Bounds along a uniform stretch of two electrons on charges 1 and 3/4

Two electrons move in the continuum around fixed point charges: X(1) and X(2) are a distance R apart. In atomic units Ĥ = h₁ + h₂ + 1/r₁₂ + 0.75/R, with h = −∇²/2 − 1/r_X(1) − (3/4)/r_X(2), and the last term of Ĥ is the Coulomb energy among the centres. The point group is C∞v, of whose rotations about the z axis only multiples of 45° are used to sort the states. Enclose the lowest singlet and triplet at R = 1, 2 and 4, and the two-electron levels between those sizes.

Bounds are rounded outwards (lower ones down, upper ones up). Gaps come from the printed numbers.

Certified lower bounds on the lowest few levels of h are:

R | 1σ | 2σ | 1π | 3σ
1 | −1.1676 | −0.4206 | −0.3673 | −0.3326
2 | −0.9136 | −0.4895 | −0.3380 | −0.2891
4 | −0.6979 | −0.5033 | −0.2840 | −0.2381

The electrons' repulsion is positive, so filling those levels gives a lower bound, called bare. Bazley's bound restores part of the repulsion, by the Cauchy–Schwarz inequality 1/r₁₂ ≥ (Q r₁₂ Q)⁻¹ on a set Q of orbital pairs. Correlated Gaussians give the upper bound. If that lies below Bazley's bound ρ on the next level of the same symmetry (or a later one, if several are treated together), their residual, weighted by the inverse kinetic energy, gives a third lower bound (Temple and Lehmann). The lowest singlet has no node and so is totally symmetric, while for other spins the lower bounds are taken over every symmetry and Gaussians are tried in the likeliest. The leading configurations' weights are uncertified. These first tables omit the Coulomb energy among the centres, and give in brackets the gap to the upper bound as a share of the trial function's mean electron repulsion W.

R | lowest singlet found | W | bare | Bazley | ρ | best enclosure
1 | ¹Σ⁺ (1σ)² 89%, 1σ 3σ 7% | 0.596 | −2.3352 | −1.6483 (3.3%) | −1.248 | [−1.62869397, −1.62869196] (0.00034%)
2 | ¹Σ⁺ (1σ)² 87%, 1σ 3σ 6% | 0.451 | −1.8272 | −1.3011 (3.3%) | −1 | [−1.28635507, −1.28635231] (0.00061%)
4 | ¹Σ⁺ (1σ)² 48%, 1σ 2σ 42% | 0.275 | −1.3958 | −1.0026 (2.1%) | −0.845 | [−0.99669863, −0.99669328] (0.0019%)

R | lowest triplet found | W | bare | Bazley | ρ | best enclosure
1 | ³Σ⁺ 1σ 3σ 60%, 1σ 6σ 20% | 0.200 | −1.5882 | −1.2637 (0.49%) | −1.258 | [−1.263262, −1.262728] (0.27%)
2 | ³Σ⁺ 1σ 2σ 89%, 1σ 4σ 8% | 0.293 | −1.4031 | −1.0740 (1.2%) | −0.998 | [−1.0705827, −1.0705407] (0.014%)
4 | ³Σ⁺ 1σ 2σ 96% | 0.227 | −1.2012 | −0.9624 (1.1%) | −0.778 | [−0.95980804, −0.95980474] (0.0015%)

R | triplet − singlet with Bazley's bounds | with the best
1 | [0.36499196, 0.385572] | [0.36542996, 0.36596597]
2 | [0.21235231, 0.2305593] | [0.21576961, 0.21581437]
4 | [0.03429328, 0.04279526] | [0.03688524, 0.03689389]

Scaling lengths by R turns R²Ĥ into a kinetic energy plus R times a fixed potential, so for the total energy R²E is concave. At each size a, adding the centres' unrounded energy gives totals L ≤ E ≤ U. Chords of a²L bound R²E from below, and the trial function, of kinetic energy T, gives the tangent a²T + a(U − T)R from above. U is raised by 0.0001, which covers the rounding of T for R ≥ a/2.

a | singlet [L, U] | T | a²L | tangent | halfway to the next size
1 | [−0.8787, −0.8785] | 1.1672 | −0.8787 | 1.1672 − 2.0457R | E(1.5) ∈ [−1.01, −0.86]
2 | [−0.9114, −0.9112] | 0.7927 | −3.6456 | 3.1708 − 3.4078R | E(3) ∈ [−0.93, −0.78]
4 | [−0.8092, −0.8090] | 0.6950 | −12.9472 | 11.1200 − 6.0160R | —

a | triplet [L, U] | T | a²L | tangent | halfway to the next size
1 | [−0.5133, −0.5126] | 0.9208 | −0.5133 | 0.9208 − 1.4334R | E(1.5) ∈ [−0.74, −0.54]
2 | [−0.6956, −0.6954] | 0.8685 | −2.7824 | 3.4740 − 3.1278R | E(3) ∈ [−0.85, −0.66]
4 | [−0.7724, −0.7722] | 0.8173 | −12.3584 | 13.0768 − 6.3580R | —